Moment hierarchy for the transverse-field Ising antiferromagnet on a bond-depleted triangular lattice, J = (1, 1, 1), h = 2

Spins 1/2 with Pauli matrices X, Y, Z sit on an infinite triangular lattice with 1/9 of its bonds removed. Its 2D cell has nine sites (A1, A2, B, C1 to C6), and C3(0,1) is C3 shifted by (0,1) cells. Each cell's 24 bonds form three symmetry classes:
class 1, J₁ = 1: A1–C1, A1–C2, A1–C3(0,1), A1–C4(0,1), A1–C5(1,0), A1–C6(1,0), A2–C1(0,−1), A2–C2(−1,0), A2–C3(−1,0), A2–C4, A2–C5, A2–C6(0,−1) (making a connected net)
class 2, J₂ = 1: C1–C2, C1–C6, C2–C3, C3–C4, C4–C5, C5–C6 (making hexagons)
class 3, J₃ = 1: B–C1, B–C2, B–C3, B–C4, B–C5, B–C6 (making six-arm stars)
H = Σ J ZᵢZⱼ − h Σ Xᵢ counts each bond once, with h = 2. Bound the ground-state energy per site, e.

Bounds and proved ranges are rounded outwards (lower ends down, upper ends up). Gaps and percentages come from the printed numbers.

Let z₁, z₂, z₃ be the means of ⟨ZZ⟩ over each class and x(A), x(B), x(C) those of ⟨X⟩ over each letter's sites. Then e = (4/3)z₁ + (2/3)z₂ + (2/3)z₃ − (4/9)x(A) − (2/9)x(B) − (4/3)x(C). Squares give a first bound. Products are symmetrized, so that anticommuting strings cancel, and a string outside H is bounded by ±1.
Call A1 site 0 and C1, C2, C3(0,1), C4(0,1), C5(1,0), C6(1,0) sites 1 to 6, with T₁ = Z₀Z₁+Z₀Z₂+Z₀Z₃+Z₀Z₄+Z₀Z₅+Z₀Z₆ and T₂ = X₀. For V = −1.41 − 0.19 T₁ + T₂,
  0 ≤ V² = 1.9881 + 0.5358 T₁ − 2.82 T₂ + 0.0361 T₁² − 0.38 T₁T₂ + T₂².
On average T₁ = 6z₁, T₂ = x(A), T₁² ≤ 30 + 6z₂, T₁T₂ = 0 and T₂² = 1, so 3.2148 z₁ + 0.2166 z₂ − 2.82 x(A) ≥ −4.0711.
Call B site 0 and C1, C2, C3, C4, C5, C6 sites 1 to 6, with T₁ = Z₀Z₁+Z₀Z₂+Z₀Z₃+Z₀Z₄+Z₀Z₅+Z₀Z₆ and T₂ = X₀. For V = −1.17 − 0.14 T₁ + T₂,
  0 ≤ V² = 1.3689 + 0.3276 T₁ − 2.34 T₂ + 0.0196 T₁² − 0.28 T₁T₂ + T₂².
On average T₁ = 6z₃, T₂ = x(B), T₁² ≤ 24 + 12z₂, T₁T₂ = 0 and T₂² = 1, so 0.2352 z₂ + 1.9656 z₃ − 2.34 x(B) ≥ −2.8393.
Call C1 site 0 and A1, A2(0,1), C2, C6, B sites 1 to 5, with T₁ = Z₀Z₁+Z₀Z₂, T₂ = Z₀Z₃+Z₀Z₄, T₃ = Z₀Z₅ and T₄ = X₀. For V = −1.34 − 0.27 T₁ − 0.23 T₂ − 0.24 T₃ + T₄,
  0 ≤ V² = 1.7956 + 0.7236 T₁ + 0.6164 T₂ + 0.6432 T₃ − 2.68 T₄ + 0.0729 T₁² + 0.1242 T₁T₂ + 0.1296 T₁T₃ − 0.54 T₁T₄ + 0.0529 T₂² + 0.1104 T₂T₃ − 0.46 T₂T₄ + 0.0576 T₃² − 0.48 T₃T₄ + T₄².
On average T₁ = 2z₁, T₂ = 2z₂, T₃ = z₃, T₄ = x(C), T₁² ≤ 4, T₁T₂ ≤ 2 + 2z₁, T₁T₃ ≤ 2, T₁T₄ = 0, T₂² ≤ 4, T₂T₃ = 2z₃, T₂T₄ = 0, T₃² = 1, T₃T₄ = 0 and T₄² = 1, so 1.6956 z₁ + 1.2328 z₂ + 0.864 z₃ − 2.68 x(C) ≥ −3.864.
Multiplying by 0.1533, 0.09497 and 0.4957 and adding gives e ≥ −2.80914 + R, with the remainder R = −0.000005 z₁ + 0.00003 z₂ + 0.05171 z₃ − 0.01214 x(A) + 0.000008 x(B) − 0.00486 x(C) (rounded away from zero). Since z₁ ≤ 1, z₂ ≥ −1, z₃ ≥ −1, x(A) ≤ 1, x(B) ≥ −1 and x(C) ≤ 1, R ≥ −0.06876. So e ≥ −2.8779.

Any state bounds e from above. These repeat a unit along the given cell vectors, perhaps with commuting or disjoint gates on top, so that interval arithmetic can evaluate them on the infinite lattice.
optimized unit | repeated by | e ≤
nine unentangled spins | (1,0) (0,1) | −2.1998
nine spins with 24 commuting gates exp(−iθSᶻSᶻ), one a bond, in local axes | (1,0) (0,1) | −2.2624
one 16-site and one 11-site cluster | (1,1) (1,−2) | −2.2500
one 16-site and one 11-site cluster joined by six 4-site gates | (1,0) (1,−3) | −2.2663

The matrix ⟨P†Q⟩ over any list of operators is positive semidefinite in every state. A ground state averaged over symmetries keeps its energy, so entries can be equated under translations and 12 point operations, and many vanish or coincide by spin symmetries and time reversal. Optimizing over the remaining entries, or moments, is a semidefinite program, whose dual certificate is verified in interval arithmetic. Lists are centred on A1, B and C1, with 1 included, and reach is the sum of an operator's sites' distances from the centre, in bonds. For example, with A1, C1, C2, C3(0,1) as sites 0 to 3, the matrix's real part includes
P \ Q | Z₀ | Z₁ | Z₂ | Z₃ | iY₀
Z₀ | 1 | z₁ | z₁ | z₁ | x(A)
Z₁ | z₁ | 1 | z₂ | ⟨Z₁Z₃⟩ | 0
Z₂ | z₁ | z₂ | 1 | ⟨Z₂Z₃⟩ | 0
Z₃ | z₁ | ⟨Z₁Z₃⟩ | ⟨Z₂Z₃⟩ | 1 | 0
iY₀ | x(A) | 0 | 0 | 0 | 1

rung | operators added (how many at each centre) | moments | e ≥ | relative gap to −2.2663 | seconds
1 | X, Y, Z to reach 1 (21+21+18); H's own bond strings to reach 1 (6+6+5) | 52 | −2.3881 | 5.4% | <0.1
2 | X, Y, Z to reach 3 (111+93+105); H's own bond strings to reach 4 (39+24+34) | 466 | −2.3266 | 2.7% | 0.5
3 | other Pauli strings on bonds to reach 2 (72+96+72) | 1352 | −2.2949 | 1.3% | 2
4 | X, Y, Z to reach 5 (273+255+267); H's own bond strings to reach 6 (81+60+75); other Pauli strings on bonds to reach 3 (216+192+192) | 4467 | −2.2873 | 0.93% | 48

Starting from rung 3's −2.2949, each group of operators is either dropped or extended by one shell, and the extensions' gains were used to choose rung 4:
operators | e ≥ if dropped | next reach (how many) | moments | e ≥ if extended
X, Y, Z | −2.3441 | 4 (183+165+177) | 1885 | −2.2920
H's own bond strings | −2.2958 | 5 (63+48+61) | 1638 | −2.2948
other Pauli strings on bonds | −2.3266 | 3 (216+192+192) | 2661 | −2.2906
Dropping X, Y, Z costs most, 0.0492 or 172% of that rung's gap. Of the extensions that were run, that of other Pauli strings on bonds gains most, 0.0043 or 15% of that rung's gap.

Rung 4 raises the −2.8779 worked out above to −2.2873, with a separate certificate that isn't printed. So −2.2873 ≤ e ≤ −2.2663, which is 0.0665 to 0.0875 below the unentangled state's −2.1998. Diagonalizing 9 sites with periods (1,0) (0,1) gives an uncertified −2.3021, which the lower bound rules out for the infinite lattice. Minimizing and maximizing a mean under rung 3 and e ≤ −2.2663 bounds it too.
symmetry-averaged mean | rung 4, uncertified | best trial state | proved range
z₁ | −0.361 | −0.381 | −0.548 to −0.179
z₂ | 0.054 | 0.101 | −0.200 to 0.310
z₃ | −0.343 | −0.375 | not run
x(A) | 0.698 | 0.654 | not run
x(B) | 0.700 | 0.653 | not run
x(C) | 0.861 | 0.855 | 0.761 to 0.937
ZZ on A1–B (2 steps) | 0.453 | not run | 0.075 to 0.775
ZZ on A1–A2(1,0) (2 steps) | 0.435 | not run | 0.019 to 0.787
ZZ on A1–C4 (3 steps) | −0.256 | not run | −0.520 to 0.035
ZZ on A1–C1(1,−1) (3 steps) | −0.254 | not run | not run
ZZ on A1–A2 (4 steps) | 0.383 | not run | not run

At other values of h, rung 3 and a state with commuting gates, its repeating unit and angles chosen afresh for each row, give these bounds, beside some of the rung's uncertified means:
h | e ≥ | e ≤ | relative gap | x(A) | x(B) | x(C) | ZZ on A1–B
0.5 | −1.4170 | −1.4163 | 0.049% | 0.10 | 0.10 | 0.42 | 0.99
1 | −1.6279 | −1.6211 | 0.42% | 0.27 | 0.26 | 0.64 | 0.92
1.5 | −1.9256 | −1.9062 | 1.0% | 0.48 | 0.47 | 0.77 | 0.75
2.5 | −2.7255 | −2.6952 | 1.1% | 0.87 | 0.88 | 0.92 | 0.18
3 | −3.1888 | −3.1710 | 0.56% | 0.92 | 0.93 | 0.95 | 0.09
4 | −4.1451 | −4.1368 | 0.20% | 0.96 | 0.96 | 0.97 | 0.04